Both bounds from the moments of r₁₂: a two-electron ion of nuclear charge 7 in two dimensions

In the 2D continuum, two particles around a fixed centre have, in scaled units of 49 hartrees,
H = p₁²/2 + p₂²/2 − 1/r₁ − 1/r₂ + V, with V = 1/(7r₁₂).
Bound the lowest energy E.

Final and intermediate bounds are rounded outwards (lower ones down, upper ones up), with their terms rounded in the safe direction and Δ down. Gaps come from the printed bounds.

1. The bare state. Without V the ground state is φ = exp(−2r₁ − 2r₂), at −4, and the next level is 16/9 higher. That alone gives E ≥ −4. Convolving the two clouds gives u = r₁₂ the moments ⟨uᵏ⟩ = (1/2)ᵏΓ(1 + k/2)Γ(3 + k/2)/(2Γ(1)), so
⟨1/u⟩ = 3π/4 ≈ 2.356194, ⟨u⟩ = 15π/64 ≈ 0.7363108, ⟨u²⟩ = 3/4, ⟨u³⟩ = 315π/1024 ≈ 0.9664079, ⟨u⁴⟩ = 3/2, ⟨u⁵⟩ = 14175π/16384 ≈ 2.718022.

2. Lower bounds. For any f(u), write ⟨f⟩φ as fφ plus a part orthogonal to φ. A state's overlap with the first is limited by its ⟨V⟩, and with the second by its excitation energy, through Cauchy–Schwarz. So E ≥ −4 + Δ whenever 0 < Δ < 16/9 and ⟨f⟩²/Δ ≥ ⟨f²/V⟩ + Var f/(16/9 − Δ).
f = 1 is Bazley's choice: ⟨1/V⟩ ≤ 5.1542 allows Δ = 0.1940, so E ≥ −3.806.
f = 1 − 0.5u: f² = 1 − u + 0.25u², ⟨f⟩ ≥ 0.63184, ⟨f²/V⟩ ≤ 1.5954 and Var f ≤ 0.05197. As 0.63184²/0.2450 ≥ 1.5954 + 0.05197/(16/9 − 0.2450), E ≥ −3.755.
f = 1 − 0.95u + 0.25u²: f² = 1 − 1.9u + 1.4025u² − 0.475u³ + 0.0625u⁴, ⟨f⟩ ≥ 0.48800, ⟨f²/V⟩ ≤ 0.86852 and Var f ≤ 0.04945. As 0.48800²/0.2642 ≥ 0.86852 + 0.04945/(16/9 − 0.2642), E ≥ −3.7358.

3. Upper bounds. The trial state g(u)φ lies ⟨g′² + Vg²⟩/⟨g²⟩ above −4.
g = 1: E ≤ −4 + 0.33660 = −3.6634.
g = 1 + 0.1u: g² = 1 + 0.2u + 0.01u² and g′² = 0.01, so E ≤ −4 + (0.01 + 0.36623)/1.1547 ≤ −3.6741.
A quadratic term would gain less than 0.0006 (uncertified).

4. A local energy, for comparison. With ρ² = r₁² + r₂², ψ = φ·e^(0.0673ρ) has Hψ/ψ = −4 − 0.0673²/2 + 0.1346(r₁ + r₂)/ρ − 0.10095/ρ + V. Since ρ ≤ r₁ + r₂ and r₁₂ ≤ √2·ρ, E ≥ −4 − 0.0673²/2 + 0.1346 ≥ −3.8677.

Result: −3.7358 ≤ E ≤ −3.6741. Relative to the trial energy's rise above step 1, 0.3259, the gaps are 40.5% (constant f), 24.8% (linear f), 18.9% (quadratic f) and 59.4% (local energy).

Second case. Two particles around a fixed centre have, in scaled units of 64 hartrees,
H = p₁²/2 + p₂²/2 − 1/r₁ − 1/r₂ + V, with V = 1/(8r₁₂).

1. The bare state. Without V the ground state is φ = exp(−2r₁ − 2r₂), at −4, and the next level is 16/9 higher. That alone gives E ≥ −4. Convolving the two clouds gives u = r₁₂ the moments ⟨uᵏ⟩ = (1/2)ᵏΓ(1 + k/2)Γ(3 + k/2)/(2Γ(1)), so
⟨1/u⟩ = 3π/4 ≈ 2.35619, ⟨u⟩ = 15π/64 ≈ 0.736311, ⟨u²⟩ = 3/4, ⟨u³⟩ = 315π/1024 ≈ 0.966408, ⟨u⁴⟩ = 3/2, ⟨u⁵⟩ = 14175π/16384 ≈ 2.71802.

2. Lower bounds. Now E ≥ −4 + Δ whenever 0 < Δ < 16/9 and ⟨f⟩²/Δ ≥ ⟨f²/V⟩ + Var f/(16/9 − Δ).
f = 1 is Bazley's choice: ⟨1/V⟩ ≤ 5.8905 allows Δ = 0.1697, so E ≥ −3.8303.
f = 1 − 0.5u: f² = 1 − u + 0.25u², ⟨f⟩ ≥ 0.63184, ⟨f²/V⟩ ≤ 1.8234 and Var f ≤ 0.05197. As 0.63184²/0.2150 ≥ 1.8234 + 0.05197/(16/9 − 0.2150), E ≥ −3.785.
f = 1 − 0.96u + 0.25u²: f² = 1 − 1.92u + 1.4216u² − 0.48u³ + 0.0625u⁴, ⟨f⟩ ≥ 0.48064, ⟨f²/V⟩ ≤ 0.96027 and Var f ≤ 0.05135. As 0.48064²/0.2325 ≥ 0.96027 + 0.05135/(16/9 − 0.2325), E ≥ −3.7675.

3. Upper bounds. The trial state g(u)φ lies ⟨g′² + Vg²⟩/⟨g²⟩ above −4.
g = 1: E ≤ −4 + 0.29453 ≤ −3.7054.
g = 1 + 0.1u: g² = 1 + 0.2u + 0.01u² and g′² = 0.01, so E ≤ −4 + (0.01 + 0.32045)/1.1547 ≤ −3.7138.
A quadratic term would gain less than 0.0005 (uncertified).

4. A local energy, for comparison. With ρ² = r₁² + r₂², ψ = φ·e^(0.0589ρ) has Hψ/ψ = −4 − 0.0589²/2 + 0.1178(r₁ + r₂)/ρ − 0.08835/ρ + V. Since ρ ≤ r₁ + r₂ and r₁₂ ≤ √2·ρ, E ≥ −4 − 0.0589²/2 + 0.1178 ≥ −3.8840.

Result: −3.7675 ≤ E ≤ −3.7138. Relative to the trial energy's rise above step 1, 0.2862, the gaps are 40.7% (constant f), 24.9% (linear f), 18.8% (quadratic f) and 59.5% (local energy).

Third case. Two particles around a fixed centre have, in scaled units of 81 hartrees,
H = p₁²/2 + p₂²/2 − 1/r₁ − 1/r₂ + V, with V = 1/(9r₁₂).

1. The bare state. As in the last case.

2. Lower bounds. Now E ≥ −4 + Δ whenever 0 < Δ < 16/9 and ⟨f⟩²/Δ ≥ ⟨f²/V⟩ + Var f/(16/9 − Δ).
f = 1 is Bazley's choice: ⟨1/V⟩ ≤ 6.6268 allows Δ = 0.1509, so E ≥ −3.8491.
f = 1 − 0.5u: f² = 1 − u + 0.25u², ⟨f⟩ ≥ 0.63184, ⟨f²/V⟩ ≤ 2.0513 and Var f ≤ 0.05197. As 0.63184²/0.1915 ≥ 2.0513 + 0.05197/(16/9 − 0.1915), E ≥ −3.8085.
f = 1 − 0.96u + 0.25u²: f² = 1 − 1.92u + 1.4216u² − 0.48u³ + 0.0625u⁴, ⟨f⟩ ≥ 0.48064, ⟨f²/V⟩ ≤ 1.0803 and Var f ≤ 0.05135. As 0.48064²/0.2075 ≥ 1.0803 + 0.05135/(16/9 − 0.2075), E ≥ −3.7925.

3. Upper bounds. The trial state g(u)φ lies ⟨g′² + Vg²⟩/⟨g²⟩ above −4.
g = 1: E ≤ −4 + 0.26180 = −3.7382.
g = 1 + 0.09u: g² = 1 + 0.18u + 0.0081u² and g′² = 0.0081, so E ≤ −4 + (0.0081 + 0.28247)/1.1386 ≤ −3.7448.
A quadratic term would gain less than 0.0004 (uncertified).

4. A local energy, for comparison. With ρ² = r₁² + r₂², ψ = φ·e^(0.0523ρ) has Hψ/ψ = −4 − 0.0523²/2 + 0.1046(r₁ + r₂)/ρ − 0.07845/ρ + V. Since ρ ≤ r₁ + r₂ and r₁₂ ≤ √2·ρ, E ≥ −4 − 0.0523²/2 + 0.1046 ≥ −3.8968.

Result: −3.7925 ≤ E ≤ −3.7448. Relative to the trial energy's rise above step 1, 0.2552, the gaps are 40.9% (constant f), 25.0% (linear f), 18.7% (quadratic f) and 59.6% (local energy).

Fourth case. Two particles around a fixed centre have, in scaled units of 144 hartrees,
H = p₁²/2 + p₂²/2 − 1/r₁ − 1/r₂ + V, with V = 1/(12r₁₂).

1. The bare state. As in the last case.

2. Lower bounds. Now E ≥ −4 + Δ whenever 0 < Δ < 16/9 and ⟨f⟩²/Δ ≥ ⟨f²/V⟩ + Var f/(16/9 − Δ).
f = 1 is Bazley's choice: ⟨1/V⟩ ≤ 8.8358 allows Δ = 0.1131, so E ≥ −3.8869.
f = 1 − 0.5u: f² = 1 − u + 0.25u², ⟨f⟩ ≥ 0.63184, ⟨f²/V⟩ ≤ 2.7350 and Var f ≤ 0.05197. As 0.63184²/0.1442 ≥ 2.7350 + 0.05197/(16/9 − 0.1442), E ≥ −3.8558.
f = 1 − u + 0.27u²: f² = 1 − 2u + 1.54u² − 0.54u³ + 0.0729u⁴, ⟨f⟩ ≥ 0.46618, ⟨f²/V⟩ ≤ 1.3527 and Var f ≤ 0.05254. As 0.46618²/0.1568 ≥ 1.3527 + 0.05254/(16/9 − 0.1568), E ≥ −3.8432.

3. Upper bounds. The trial state g(u)φ lies ⟨g′² + Vg²⟩/⟨g²⟩ above −4.
g = 1: E ≤ −4 + 0.19635 ≤ −3.8036.
g = 1 + 0.06u: g² = 1 + 0.12u + 0.0036u² and g′² = 0.0036, so E ≤ −4 + (0.0036 + 0.20658)/1.0910 ≤ −3.8073.
A quadratic term would gain less than 0.0003 (uncertified).

4. A local energy, for comparison. With ρ² = r₁² + r₂², ψ = φ·e^(0.0392ρ) has Hψ/ψ = −4 − 0.0392²/2 + 0.0784(r₁ + r₂)/ρ − 0.0588/ρ + V. Since ρ ≤ r₁ + r₂ and r₁₂ ≤ √2·ρ, E ≥ −4 − 0.0392²/2 + 0.0784 ≥ −3.9224.

Result: −3.8432 ≤ E ≤ −3.8073. Relative to the trial energy's rise above step 1, 0.1927, the gaps are 41.3% (constant f), 25.2% (linear f), 18.6% (quadratic f) and 59.7% (local energy).